Frustrating spins 1/2 on a 10-site fragment of the triangular lattice

All 10 sites have spin s = 1/2. H = Σ J Sᵢ·Sⱼ over 15 bonds:
J = 1 on 1–3, 2–3, 3–5, 4–5, 4–6, 5–8, 5–9, 6–9, 7–8, 8–10
J = x on 1–2, 3–4, 5–6, 7–10, 8–9
As x rises from 0, bound the first point x* at which the ground state's total spin changes.

Bounds are rounded outwards (lower ones down, upper ones up), and the intercepts and slopes of the states' lines are rounded up. Percentages come from the printed bounds.

Write H = A + xB. For x ≤ 0, Lieb–Mattis applies to the sublattices {1,2,5,6,7,10} and {3,4,8,9}, of spins 6×1/2 = 3 and 4×1/2 = 2, so S = 1. Let E be the lowest energy with S = 1, and F that of the other 5 sectors. Certified diagonalization (<0.1 s) gives, at x = 0:
S | multiplets | energy ≥ | slope ⟨B⟩ ≤
0 | 42 | −4.142 | 0.920
1 | 90 | −4.192 | 0.973
2 | 75 | −3.437 | 0.838
3 | 35 | −1.932 | 1.133
4 | 9 | −0.295 | 1.047
The one sector left out has energy ≥ 2.499.

Split B into solvable pieces:
  S₁·S₂ ≥ −(1/2)×(1/2 + 1) = −0.75; likewise S₇·S₁₀
  S₃·S₄ ≥ −(1/2)×(1/2 + 1) = −0.75; likewise S₈·S₉
  S₅·S₆ ≥ −(1/2)×(1/2 + 1) = −0.75
So B ≥ −2×0.75 − 2×0.75 − 0.75 = −3.75. By Weyl, F ≥ −4.142 − 3.75x while E's state at x = 0 gives E ≤ −4.191 + 0.973x, so x* ≥ 0.049/4.723 ≥ 0.0103.

E and F are concave, so they lie above their chords and below their states' lines ⟨A⟩ + x⟨B⟩. The spin holds while one of E's lines is under F's chords, and has changed once one of F's lines is under E's chords. A coarse scan first finds the spin changed at x = 1, so start there.
x = 1: E ≥ −3.663 with line −2.049 − 1.612x, and F ≥ −4.178 (S = 0) with line −1.093 − 3.084x.
  −4.191 + 0.973x minus F's chord is −0.049 at 0 and 0.96 at 1, so x* ≥ 1×0.049/1.009 ≥ 0.048.
  −1.093 − 3.084x minus E's chord is 3.099 at 0 and −0.514 at 1, so x* ≤ 1×3.099/3.613 ≤ 0.86.
x = 0.5: E ≥ −3.738 with line −4.154 + 0.835x, and F ≥ −3.712 (S = 0) with line −4.107 + 0.793x.
  [0, 0.5] is safe: at worst, where two of E's lines meet at 0.037/0.138, −3.930 < −3.912.
  −4.154 + 0.835x minus F's chord is −0.0245 at 0.5 and 0.859 at 1, so x* ≥ 0.5 + 0.5×0.0245/0.8835 ≥ 0.51.
  −1.093 − 3.084x minus E's chord is 1.103 at 0.5 and −0.514 at 1, so x* ≤ 0.5 + 0.5×1.103/1.617 ≤ 0.85.
x = 0.7: E ≥ −3.578 with line −4.11 + 0.761x, and F ≥ −3.56 (S = 0) with line −4.069 + 0.73x.
  [0.5, 0.7] is safe: at worst, at 0.7, −3.577 < −3.560.
  −4.11 + 0.761x minus F's chord is −0.0173 at 0.7 and 0.829 at 1, so x* ≥ 0.7 + 0.3×0.0173/0.8463 ≥ 0.70.
  −1.093 − 3.084x minus E's chord is 0.3262 at 0.7 and −0.514 at 1, so x* ≤ 0.7 + 0.3×0.3262/0.8402 ≤ 0.82.
x = 0.75: E ≥ −3.541 with line −4.095 + 0.741x, and F ≥ −3.524 (S = 0) with line −4.057 + 0.713x.
  [0.7, 0.75] is safe: at worst, at 0.75, −3.539 < −3.524.
  −4.095 + 0.741x minus F's chord is −0.01525 at 0.75 and 0.824 at 1, so x* ≥ 0.75 + 0.25×0.01525/0.83925 ≥ 0.754.
  −1.093 − 3.084x minus E's chord is 0.135 at 0.75 and −0.514 at 1, so x* ≤ 0.75 + 0.25×0.135/0.649 ≤ 0.803.
x = 0.83: E ≥ −3.4826 with line −4.0685 + 0.7061x, and F ≥ −3.6752 (S = 0) with line −1.3329 − 2.822x.
  −4.095 + 0.741x minus F's chord is −0.01525 at 0.75 and 0.19523 at 0.83, so x* ≥ 0.75 + 0.08×0.01525/0.21048 ≥ 0.755.
  −1.3329 − 2.822x minus E's chord is 0.0916 at 0.75 and −0.19256 at 0.83, so x* ≤ 0.75 + 0.08×0.0916/0.28416 ≤ 0.776.
x = 0.77: E ≥ −3.5257 with line −4.0891 + 0.7319x, and F ≥ −3.5091 (S = 0) with line −4.0518 + 0.7051x.
  [0.75, 0.77] is safe: at worst, at 0.75, −3.540 < −3.524.
  −4.0891 + 0.7319x minus F's chord is −0.016437 at 0.77 and 0.193577 at 0.83, so x* ≥ 0.77 + 0.06×0.016437/0.210014 ≥ 0.7746.
  −1.3329 − 2.822x minus E's chord is 0.01986 at 0.77 and −0.19256 at 0.83, so x* ≤ 0.77 + 0.06×0.01986/0.21242 ≤ 0.7757.

So 0.7746 ≤ x* ≤ 0.7757. The width is 0.14% of the lower end, and Weyl's bound reached 1.3% of that end. To first order in x, S = 0 would cross at (−4.142 + 4.192)/(0.973 − 0.92) ≈ 0.943. Classical spins start to cant near 0.423. Further diagonalization finds a ground state with S = 0 at x = 0.778, 1, 1.5, 2, 3, 5 and 10.